Boundary terms in a cluster bound for the t–J model on the cross-linked ladder at n = 1/3

Spin-½ electrons move on an infinite one-dimensional lattice with sites A and B in each cell, and the operators c are projected so that no site is doubly occupied. Each cell's bonds, with the far end's cell offset in brackets, are of three types:
  α (legs): A–A(1), B–B(1), with t = 1, J = 0.3
  β (rungs): A–B, with t = 1, J = 0.3
  γ (diagonals): A–B(1), B–A(1), with t = 0.5, J = 0.07
Each site has five bonds.

  H = Σ_bonds [−t T_ij + J(S_i·S_j − (1/4) n_i n_j)],

with T_ij = Σ_σ (c†_iσ c_jσ + h.c.), n_i = n_i↑ + n_i↓ and S_i the spin at i. There are n = 1/3 electrons per site, or 2/3 per cell, and e is the ground-state energy per site.

Take the cluster A0 B0 A1 B1 A2 B2 A3, with sites numbered 1 to 7 in that order. Sites are named by position, so B1 is site B of cell 1. Which equalities between the means of equivalent operators raise its lower bound on e most, starting from equal weights?

Bounds are rounded outwards (lower ones down, upper ones up). Gaps and percentages come from the printed numbers.

Averaging a ground state over the lattice's symmetries keeps its energy and gives equivalent terms equal means. All sites are equivalent. So if a cluster operator h has the same total coefficient, for each type of term, as one cell of H − μ Σ n_i, then 2e − (2/3)μ = ⟨h⟩, which is at least the lowest level λ of h over all sectors of particle number and Sᶻ. Each bound has its own best μ, and a cluster's means refer to a mixture of the lowest states of h with the right density. The cluster has the bonds α 13 24 35 46 57, β 12 34 56, γ 14 23 36 45 67. Equal weights give
  h = −0.4(T_13 + T_24 + T_35 + T_46 + T_57) − (1/3)(T_12 + T_34 + T_56) − 0.2(T_14 + T_23 + T_36 + T_45 + T_67) + 0.12(S_1·S_3 + S_2·S_4 + S_3·S_5 + S_4·S_6 + S_5·S_7) − 0.03(n_1 n_3 + n_2 n_4 + n_3 n_5 + n_4 n_6 + n_5 n_7) + 0.1(S_1·S_2 + S_3·S_4 + S_5·S_6) − 0.025(n_1 n_2 + n_3 n_4 + n_5 n_6) + 0.028(S_1·S_4 + S_2·S_3 + S_3·S_6 + S_4·S_5 + S_6·S_7) − 0.007(n_1 n_4 + n_2 n_3 + n_3 n_6 + n_4 n_5 + n_6 n_7) − μ[(2/7)(n_1 + n_2 + n_3 + n_4 + n_5 + n_6 + n_7)],
and e ≥ −1.0653 at μ ≈ −0.90. The largest sector has 210 states. Some of the means that should agree are (uncertified)
  T_13 0.534, T_24 0.536, T_35 0.511, T_46 0.520, T_57 0.504;
  S_1·S_3 −0.039, S_2·S_4 −0.040, S_3·S_5 −0.048, S_4·S_6 −0.041, S_5·S_7 −0.016;
  n_1 n_3 0.067, n_2 n_4 0.068, n_3 n_5 0.100, n_4 n_6 0.077, n_5 n_7 0.035;
  T_12 0.531, T_34 0.556, T_56 0.560;
  S_1·S_2 −0.031, S_3·S_4 −0.082, S_5·S_6 −0.048;
  n_1 n_2 0.041, n_3 n_4 0.110, n_5 n_6 0.065;
  T_14 0.501, T_23 0.498, T_36 0.486, T_45 0.471, T_67 0.423;
  S_1·S_4 −0.054, S_2·S_3 −0.052, S_3·S_6 −0.056, S_4·S_5 −0.061, S_6·S_7 −0.020;
  n_1 n_4 0.084, n_2 n_3 0.084, n_3 n_6 0.092, n_4 n_5 0.118, n_6 n_7 0.044;
  n_1 0.308, n_2 0.308, n_3 0.389, n_4 0.392, n_5 0.377, n_6 0.321, n_7 0.238.

Upper bounds come from trial states. Uncorrelated sites, filled at random, have energy −13/900. A Fermi sea with one fixed spin direction on each site (a net spin of 0.17 per site) gives e ≤ −0.7540. Matrix-product states of bond dimension 16, 40 and 100 give e ≤ −0.9541, −0.9607 and −0.9618. A gap is the distance from a lower bound to −0.9618, relative to the energy −13/900 + 0.9618 ≈ 0.9474 gained over the uncorrelated sites.

If operators F and G are equivalent in the lattice, a multiple of F − G may be added to h, and the best one forces ⟨F⟩ = ⟨G⟩. We write S_ij = ½ c†_i σ c_j + h.c. (σ being the Pauli matrices). For the five types of operator whose means disagree most, among simple ones on up to three orbitals, imposing just the most violated relation gives
  n_4 − n_7, with mean 0.154: e ≥ −1.0584;
  n_5 T_34 − n_7 T_56, with mean 0.114: e ≥ −1.0561;
  n_4 T_35 − n_6 T_57, with mean 0.083: e ≥ −1.0612;
  n_3 T_45 − n_5 T_67, with mean 0.082: e ≥ −1.0606;
  n_5 T_24 − n_7 T_46, with mean 0.081: e ≥ −1.0615.
Each step below makes such trials and keeps the best, reoptimizing all coefficients. An arrow is a translation, and ~ another symmetry.
step | F | G | their sites | ⟨F⟩, ⟨G⟩ before | both after | lower bound | its rise as a share of the starting gap
1 | n_5 T_34 | n_7 T_56 | A2 A1 B1 → A3 A2 B2 | 0.189, 0.075 | 0.138 | −1.0561 | 8.9%
2 | n_3 n_4 | n_1 n_2 | A1 B1 → A0 B0 | 0.103, 0.035 | 0.069 | −1.0491 | 6.8%
3 | T_26 | T_37 | B0 B2 ~ A1 A3 | 0.413, 0.310 | 0.364 | −1.0476 | 1.4%
4 | T_56 | T_34 | A2 B2 → A1 B1 | 0.555, 0.519 | 0.533 | −1.0471 | 0.5%
5 | n_3 T_16 | n_6 T_47 | A1 A0 B2 ~ B2 B1 A3 | 0.092, 0.062 | 0.077 | −1.0465 | 0.6%
6 | n_4 T_37 | n_6 T_15 | B1 A1 A3 ~ B2 A0 A2 | 0.100, 0.080 | 0.093 | −1.0461 | 0.4%
7 | n_4 T_13 | n_5 T_46 | B1 A0 A1 ~ A2 B1 B2 | 0.136, 0.117 | 0.127 | −1.0458 | 0.3%
8 | n_3 T_27 | n_6 T_27 | A1 B0 A3 ~ B2 B0 A3 | 0.040, 0.025 | 0.033 | −1.0455 | 0.3%
9 | n_6 T_34 | n_7 T_56 | B2 A1 B1 ~ A3 A2 B2 | 0.149, 0.132 | 0.137 | −1.0453 | 0.2%
10 | n_6 T_57 | n_3 T_46 | B2 A2 A3 ~ A1 B1 B2 | 0.132, 0.121 | 0.125 | −1.0450 | 0.3%
11 | S_6·S_13 | S_4·S_57 | B2 A0 A1 ~ B1 A2 A3 | −0.071, −0.082 | −0.076 | −1.0447 | 0.3%
12 | n_3 T_47 | n_1 T_25 | A1 B1 A3 → A0 B0 A2 | 0.096, 0.081 | 0.091 | −1.0445 | 0.2%

At step 2 the largest mismatch, 0.080 between T_16 and T_47, would have gained 0.0008, against 0.0070 for the one kept. Steps 1, 3, 5, 6, 7, 8, 9, 10, 11 and 12 bring in operators that h did not contain. Rounded to three decimals, the final certificate, at μ = −1.161, adds to h
  0.305(n_5 T_34 − n_7 T_56) + 0.387(n_3 n_4 − n_1 n_2) + 0.072(T_26 − T_37) + 0.176(T_56 − T_34) + 0.17(n_3 T_16 − n_6 T_47) + 0.091(n_4 T_37 − n_6 T_15) + 0.135(n_4 T_13 − n_5 T_46) + 0.103(n_3 T_27 − n_6 T_27) + 0.129(n_6 T_34 − n_7 T_56) + 0.105(n_6 T_57 − n_3 T_46) + 0.146(S_6·S_13 − S_4·S_57) + 0.056(n_3 T_47 − n_1 T_25).
With 0, 1, 2, … electrons the lowest levels are about 0.00, −0.93, −1.315, −1.315, −1.17, −0.58, 0.39, 1.71. The proved minimum gives e ≥ [−1.3150 − 1.161 × 2/3]/2 = −1.0445.

Optimizing the weights of H's terms imposes 36 relations and gives −1.0452. Whole families add to that:
family | more relations | lower bound | share of that gap closed
+ T_ij | 4 | −1.0441 | 1.3%
+ n_k n_i n_j | 25 | −1.0443 | 1.1%
+ n_i n_j | 4 | −1.0447 | 0.6%
+ S_i·S_j | 4 | −1.0451 | 0.1%
+ the families on up to two orbitals together | 12 | −1.0439 | 1.6%
The single families' largest mismatches at the optimized weights are T_16 0.370 against T_47 0.361; n_3 n_6 n_7 0.012 against n_2 n_3 n_6 0.009; n_4 n_7 0.096 against n_1 n_6 0.091; S_1·S_6 −0.030 against S_4·S_7 −0.033.
The last row took 2 s from a warm start, and the twelve chosen relations reach 97% of its gain over their starting point.

The gap 0.0821 of the best bound splits among the terms of H by the difference of their uncertified means:
term | coefficient per site | mean in the bound | in the best trial state | part of the gap
T_ij on α bonds | −1 | 0.5030 | 0.4504 | 0.0526
S_i·S_j on α bonds | 0.3 | −0.0388 | −0.0299 | 0.0027
T_ij on γ bonds | −0.5 | 0.4825 | 0.4285 | 0.0270
Six smaller terms, not listed, make up −0.0002.

Result: −1.0439 ≤ e ≤ −0.9618, a gap of 8.7%. The lower bound comes from adding the families on up to two orbitals together, by a separate certificate that is not shown. The best mean-field energy found, −0.7540, is too high by 0.2078 to 0.2899.